Two fermions and an impurity in a one-dimensional trap

Two identical fermions A of mass 1 and an atom B of mass 3 move on a continuous line, each in a harmonic trap with ħ = ω = 1. Pairs repel by gδ(x − x′), with g(AB) = 2. E is the third level of even parity of the internal motion, without the centre of mass's ½.

Bounds are rounded outwards (lower ones down, upper ones up). Gaps come from the printed numbers.

In mass-scaled coordinates this is a plane oscillator, where a pair of reduced mass μ makes a δ line of strength γ = g√μ: 2√(3/4) = 1.7321 for AB. Each ordering fills a wedge of angle φ, with cos²φ = (1/2) × (3/4)/1² = 3/8 (52.24°) for AAB and cos²φ = (3/4) × (3/4)/3² = 1/16 (75.52°) for ABA. Free levels are 3, 5, 5, 7, 7, 7, 9, 9, …, and hard cores on all three pairs give 3 + 180°/52.24° in AAB, so 5 ≤ E ≤ 6.446.

In the free states with (3, 1) and (1, 3) quanta along and across AA, √π V = 2 × 1.7321 × [[0.3131, 0.2582], [0.2582, 0.4596]] ≈ [[1.085, 0.894], [0.894, 1.592]], with eigenvalues 0.409 and 2.268, so first order estimates 5 + 2.268/√π = 6.280.

Weinstein weakens each line by letting it act on only n Hermite modes. With G their free resolvent, each negative eigenvalue of 1/γ + G(ε) is a level lifted above ε. Take ε = 5.26 and the mode exp(−x²/2), which leaves 4.76 for the motion across. On one line G = Γ(−2.13)/2Γ(−1.63) = −0.7469. Between lines √π G = Σⱼ C(2j, j) 4⁻ʲ cos²ʲφ/(2j + 1 − ε):
AB and the other AB: −1/4.26 − (1/32)/2.26 − (3/2048)/0.26 + 7.63×10⁻⁵/1.74 + 4.17×10⁻⁶/3.74 + …, so the whole series gives G = −0.1434.
On the normalized difference of the AB modes, 1/γ + G = 0.5774 − 0.7469 + 0.1434 ≈ −0.026. Of three free levels under 5.26, two can stay, so E ≥ 5.26. At 5.31, 0.111 lifts zero of three, too few.

Rayleigh–Ritz with polynomials in each wedge's polar coordinates gives upper bounds. Gaps are relative to the shift from 5, about 0.770.
n | trial functions | lower | upper | gap | time
1 | hard cores | 5.26 | 6.45 | 155% | 40 ms
2 | hard cores | 5.34 | 6.45 | 144% | 40 ms
4 | 36 | 5.7693 | 5.7755 | 0.81% | 50 ms
8 | 78 | 5.7696501 | 5.7696593 | 0.0012% | 60 ms
16 | 170 | 5.76965855 | 5.76965906 | 6.6×10⁻⁵% | 0.10 s
So 5.76965855 ≤ E ≤ 5.76965906.

The same methods enclose the other low levels of this symmetry.
level | free | bounds (lower at n = 8) | all cores hard
lowest | 3 | [3.819321, 3.819324] | 1 + 180°/52.24° ≈ 4.446 in AAB
second | 5 | [5.224073, 5.224074] | 1 + 360°/75.52° ≈ 5.767 in ABA
fourth | 7 | [7.192591, 7.192593] | 3 + 360°/75.52° ≈ 7.767 in ABA
fifth | 7 | [7.366883, 7.366885] | 1 + 360°/52.24° ≈ 7.891 in AAB
sixth | 7 | [7.732389, 7.732418] | 5 + 180°/52.24° ≈ 8.446 in AAB

Scaling all couplings:
g(AB) | lower at n = 16 | upper
0.2 | 5.1209875 | 5.1209876
1 | 5.4884734 | 5.4884736
4 | 6.0477806 | 6.0477818
20 | 6.3654364 | 6.3654380